Finite-size gap criteria for a qutrit chain with a matrix-product ground state

On an infinite chain with the states |0⟩, |1⟩, |2⟩, Ω has amplitudes ⋯A(s₁)A(s₂)⋯, where
A(0) = [[1,0], [0,0]]
A(1) = [[0,1], [0,1]]
A(2) = [[0,1], [1,−1]]
In H = Σhᵢ, each h projects 2 adjacent sites on the kernel of their density matrix in Ω. Bound the bulk gap Δ.

All bounds are rounded outwards (lower ones down, upper ones up). The percentage width comes from the printed bounds, as does the percentage after “at least”, which is rounded down.

The entries of A(s₁)A(s₂) give the 2-site states that occur in Ω:
(1,1): |00⟩ + |12⟩ + |22⟩
(1,2): |01⟩ + |02⟩ + |11⟩ − |12⟩ + |21⟩ − |22⟩
(2,1): |12⟩ + |20⟩ − |22⟩
(2,2): |11⟩ − |12⟩ + 2|22⟩
They span 4 of 9 dimensions. Products of length 2 span all 2×2 matrices and 3 sites have exactly 4 zero-energy states. So on any longer stretch those differ only by their end indices, and Ω is the infinite chain's only one. The range of h is the orthogonal complement, spanned by these orthogonal vectors (squared norms in brackets):
φ₁ = |10⟩ (1)
φ₂ = |01⟩ − |02⟩ (2); φ₃ = |00⟩ − |11⟩ − |12⟩ + |20⟩ (4); φ₄ = |01⟩ + |02⟩ − 2|21⟩ (6); φ₅ = 3|00⟩ − 2|01⟩ − 2|02⟩ + 3|11⟩ − |12⟩ − |20⟩ − 2|21⟩ − 2|22⟩ (36)

H² is H plus anticommutators, and only those of overlapping terms can be negative. Projectors obey {h₁,h₂} ≥ −c(h₁ + h₂), where c² is the largest eigenvalue x < 1 of h₁h₂. Its distinct blocks with such an x above 0:
On the 27 states connected to |000⟩ h₁ and h₂ have ranks 15 and 15; x = 0.451
So c ≤ 0.672: H² ≥ (1 − 2c)H has coefficient −0.344 and fails.

Finite-size criteria. Let εₘ be the least nonzero level of m consecutive terms. Here ε₅ ≥ 0.2307, so for weights wⱼ the translates of (Σwⱼhⱼ)² sum to at least ε₅(Σwⱼ)²H/5, by Cauchy–Schwarz. That sum counts the products of terms n apart with weight qₙ = Σwⱼwⱼ₊ₙ. Compared with q₁H², it lacks only products of commuting terms, which are ≥ 0, and h² = h bounds its excess.
Knabe's flat weights: w = (1, 1, 1, 1, 1), q = (5, 4, 3, 2, 1), so 4H² + H ≥ (5²/5)·0.2307H, and Δ ≥ 0.0383.
Gosset and Mozgunov's j(m + 1 − j): w = (5, 8, 9, 8, 5), q = (259, 224, 154, 80, 25), so 224H² + 35H ≥ (35²/5)·0.2307H, and Δ ≥ 0.0960.

The transfer map E(X) = ΣA(s)XA(s)ᵀ is [[1,0,0,2], [0,0,1,0], [0,1,0,0], [1,−1,−1,2]] on X₁₁,X₁₂,X₂₁,X₂₂. From (x + 1)x(x − 1)(x − 3) = 0 its top eigenvalue is λ = 3, with left eigenvector L = [[1,−1], [−1,2]] and right R = diag(1, 1). The next in modulus is 1, so the correlation length is 0.910.

Upper bound. Superpose, with phases zˣ = e^(ikx), the states in which site x has B in place of A, where B(0) = 2e₂₁, B(1) = 0, B(2) = 2e₁₁ − 3e₁₂ + 4e₂₂ in matrix units eᵢⱼ. A term of H feels only the copies with B under it, and each φ contributes:
φ | N = ⟨φ|BA + zAB⟩ | tr(N†LNR)/‖φ‖²
φ₁ | 2ze₁₁ + 2ze₂₁ | 4
φ₂ | −2ze₁₁ + 3ze₁₂ | 13/2
φ₃ | (2+2z)e₁₁ − 4ze₁₂ + (2−2z)e₂₁ − 4ze₂₂ | 10 − 2 cos k
φ₄ | 2ze₁₁ + (2−3z)e₁₂ − 4e₂₂ | 65/6 − 6 cos k
φ₅ | (4−6z)e₁₁ + (−8−6z)e₁₂ + (−2−2z)e₂₁ + (−8+10z)e₂₂ | 40/3 − (50/9) cos k
The sum 134/3 − (122/9) cos k, over λ²tr(LR) = 27, is the energy per site: 280/243 at k = 0. Less their component −22/9 along Ω, copies 0,1,2,3 sites apart overlap by 209/81, 5/81, 14/27, 35/243, and the Fourier sum of all overlaps is the squared norm per site, 151/36. So Δ ≤ 0.275. The single mode Σₓe^(ikx)(Oₓ − ⟨O⟩)Ω with O = |2⟩⟨0| and k = π gives 1/2. Optimizing B on 1, 2, 3, 4, 5 sites (8, 24, 72, 216, 648 parameters, 2 s) gives Δ ≤ 0.270, 0.254, 0.251, 0.251, 0.251 at k = 0.

The lower bounds from each length follow. A semidefinite program also finds a γ for which H² − γH splits into positive m-term pieces and positive distant products, so Δ ≥ γ.
m | largest matrix | εₘ ≥ | Knabe | Gosset–Mozgunov | unknowns in the program | γ | seconds
2 | 27 | 0.3283 | none | none | 11 | fails (≈ −0.20) | 0.01
3 | 81 | 0.2560 | none | none | 276 | 0.188 | 0.1
4 | 243 | 0.2384 | none | 8/175 | 3003 | 0.237 | 9
5 | 729 | 0.2307 | 0.0383 | 0.0960 | – | not run | 0.5

So 0.237 ≤ Δ ≤ 0.251, a width of 5.6% of the upper bound. The level ε₅ ≤ 0.2308, with 10.3, 25.1, 29.2, 25.1, 10.3% of its energy on successive terms, lies at least 2.6% below Δ: the ends put it inside the bulk gap.

Multiplying A(2) by t and rebuilding h gives these brackets, from γ on 3 terms and B on 4 sites:
t | correlation length | Δ
1/3 | 0.986 | 0.115 to 0.129
1/2 | 1.12 | 0.220 to 0.257
1 | 0.910 | 0.188 to 0.251
2 | 1.02 | 0 to 0.0554
3 | 1.03 | 0 to 0.0207